Forces and potentials from energy bounds for ¹Σ⁺ and ³Σ⁺ in two electrons on charges 3/2, 3/2, 3/2 and 1/2 (line, R = 1.5 bohr)

Two electrons move in the continuum around fixed point charges: X(1), X(2), X(3) and X(4) lie on a line in that order, with spacing R, where R = 1.5. In atomic units Ĥ = h₁ + h₂ + 1/r₁₂, with h = −∇²/2 − (3/2)/r_X(1) − (3/2)/r_X(2) − (3/2)/r_X(3) − (1/2)/r_X(4). Energies omit the Coulomb energy among the centres, (3/4)/1.5 + 2·(9/4)/1.5 + (3/4)/3 + (9/4)/3 + (3/4)/4.5 ≈ 4.667. The point group is C∞v, of whose rotations about the z axis only multiples of 45° are used to sort the states. In each of the sectors ¹Σ⁺ (totally symmetric) and ³Σ⁺, the levels are E₀ ≤ E₁ ≤ …, with each multiplet counted once. What does an enclosure of E₀ prove about the exact state?

Bounds are rounded outwards (lower ones and ρ down, upper ones up), and the factor 2λ + 2c − s is rounded up. Relative widths come from the printed numbers.

Certified lower bounds on the levels of h include −3.386 (1σ), −2.759 (2σ) and −2.146 (3σ). Their sums bound the levels of Ĥ, as the repulsion is positive. Bazley's projection, 1/r₁₂ ≥ (Q r₁₂ Q)⁻¹ with Q spanned by the pairs of 39 orbitals, restores part of it:

sector | some low configurations without repulsion | Bazley's E₀ ≥ | Bazley's E₁ ≥
¹Σ⁺ | (1σ)² −6.772, 1σ 2σ −6.145, 1σ 3σ −5.532 | −6.003 | −5.387
³Σ⁺ | 1σ 2σ −6.145, 1σ 3σ −5.532, 2σ 3σ −4.905 | −5.663 | −5.013

A normalized ψ of K correlated Gaussians has λ = ⟨Ĥ⟩ and r = (Ĥ − λ)ψ. Even with half its kinetic energy, h is certified to stay above −4.8. So with T the electrons' kinetic energy and any s > 0, Ĥ + c ≥ (T + s)/2 for c = 9.6 + s/2. Given ρ ≤ E₁ and μ ≥ ⟨r|(Ĥ + c)⁻¹|r⟩, the weighted Temple inequality bounds λ − E₀ by ε = μ(ρ + c)/(ρ − λ). Where Bazley's bound on E₀ is closer, ε is the distance to that. The part χ of ψ orthogonal to the exact state lies above ρ and has ⟨χ|Ĥ − E₀|χ⟩ ≤ ε, so ‖χ‖² ≤ b = ε/(ρ − λ) and ⟨χ|T|χ⟩ ≤ τ = 2ε + (2λ + 2c − s)b. By hydrogen's inequality ⟨χ|1/r|χ⟩ ≤ ‖χ‖‖∇χ‖, its 1/r₁₂ is at most √(bτ), and its Σ1/r over both electrons twice that. For an operator A ≥ 0, √⟨A⟩ obeys the triangle inequality, so the exact mean lies between the two values (√⟨ψ|A|ψ⟩ ± √⟨χ|A|χ⟩)², once the larger is divided by 1 − b. Each step is rounded outwards, with μ covering the rounding of λ, and each ± has one more unit in its last digit for the rounding of the root before it.

¹Σ⁺ has ρ = −5.387, s = 2 and c = 10.6. Some smaller bases give:

K | λ | μ | ε | b | τ | √(T in ψ) ± √τ | exact T
32 | −5.9610 | 0.00845 | 0.0420 | 0.0732 | 0.617 | 1.510 ± 0.787 | [0.5, 5.7]
64 | −5.9641 | 0.00123 | 0.0112 | 0.0195 | 0.165 | 1.511 ± 0.408 | [1.2, 3.8]
128 | −5.96456 | 0.000128 | 0.00116 | 0.00201 | 0.0170 | 1.512 ± 0.132 | [1.90, 2.71]

At K = 256 (57 s), λ = −5.964613 and μ = 1.25×10⁻⁵. Rounding up, ε = 0.000113, b = 0.000113/0.577613 = 0.000196, τ = 2·0.000113 + 7.28·0.000196 = 0.00166 and √(bτ) = 0.000571.

A | mean in ψ | its root ± √(bound in χ) | exact mean | relative width
T | 2.28500 | 1.5116 ± 0.0409 | [2.16, 2.42] | 11%
1/r₁₂ | 0.68555 | 0.8280 ± 0.0240 | [0.646, 0.727] | 12%
Σ1/r_X(1) | 1.48504 | 1.2186 ± 0.0339 | [1.40, 1.57] | 11%
Σ1/r_X(2) | 2.41405 | 1.5537 ± 0.0339 | [2.30, 2.53] | 9.5%
Σ1/r_X(3) | 1.79382 | 1.3393 ± 0.0339 | [1.70, 1.89] | 11%
Σ1/r_X(4) | 0.79157 | 0.8897 ± 0.0339 | [0.73, 0.86] | 16%

³Σ⁺ has ρ = −5.013, s = 2 and c = 10.6. Some smaller bases give:

K | λ | μ | ε | b | τ | √(T in ψ) ± √τ | exact T
32 | −5.6434 | 0.00573 | 0.0196 | 0.0311 | 0.286 | 1.648 ± 0.536 | [1.2, 5.0]
64 | −5.64557 | 0.000860 | 0.00760 | 0.0121 | 0.111 | 1.648 ± 0.335 | [1.7, 4.0]
128 | −5.645893 | 8.86×10⁻⁵ | 0.000783 | 0.00124 | 0.0114 | 1.648 ± 0.108 | [2.37, 3.09]

At K = 256 (59 s), λ = −5.6459245 and μ = 8.84×10⁻⁶. Rounding up, ε = 0.0000781, b = 0.0000781/0.6329245 = 0.000124, τ = 2·0.0000781 + 7.91·0.000124 = 0.00114 and √(bτ) = 0.000376.

A | mean in ψ | its root ± √(bound in χ) | exact mean | relative width
T | 2.71748 | 1.6485 ± 0.0339 | [2.60, 2.84] | 8.8%
1/r₁₂ | 0.46327 | 0.6806 ± 0.0195 | [0.437, 0.491] | 12%
Σ1/r_X(1) | 1.69235 | 1.3009 ± 0.0276 | [1.62, 1.77] | 8.9%
Σ1/r_X(2) | 1.96183 | 1.4007 ± 0.0276 | [1.88, 2.05] | 8.7%
Σ1/r_X(3) | 1.94360 | 1.3941 ± 0.0276 | [1.86, 2.03] | 8.7%
Σ1/r_X(4) | 0.86002 | 0.9274 ± 0.0276 | [0.80, 0.92] | 14%

The total energy E is E₀ ∈ [λ − ε, λ] plus the centres' own [4.6666, 4.6667]. The virial theorem gives the force on a uniform stretch, −R dE/dR = E + ⟨T⟩:

state | E | E + ⟨T⟩ | dE/dR | the frame tends to
¹Σ⁺ | [−1.2982, −1.2979] | [0.8618, 1.1221] | [−0.75, −0.57] | expand
³Σ⁺ | [−0.9795, −0.9792] | [1.6205, 1.8608] | [−1.25, −1.08] | expand

The exact means are ordered (with overlapping ones in braces) as follows.
T: ¹Σ⁺ < ³Σ⁺
1/r₁₂: ³Σ⁺ < ¹Σ⁺
Σ1/r_X(1): ¹Σ⁺ < ³Σ⁺
Σ1/r_X(2): ³Σ⁺ < ¹Σ⁺
Σ1/r_X(3): {¹Σ⁺, ³Σ⁺}
Σ1/r_X(4): {¹Σ⁺, ³Σ⁺}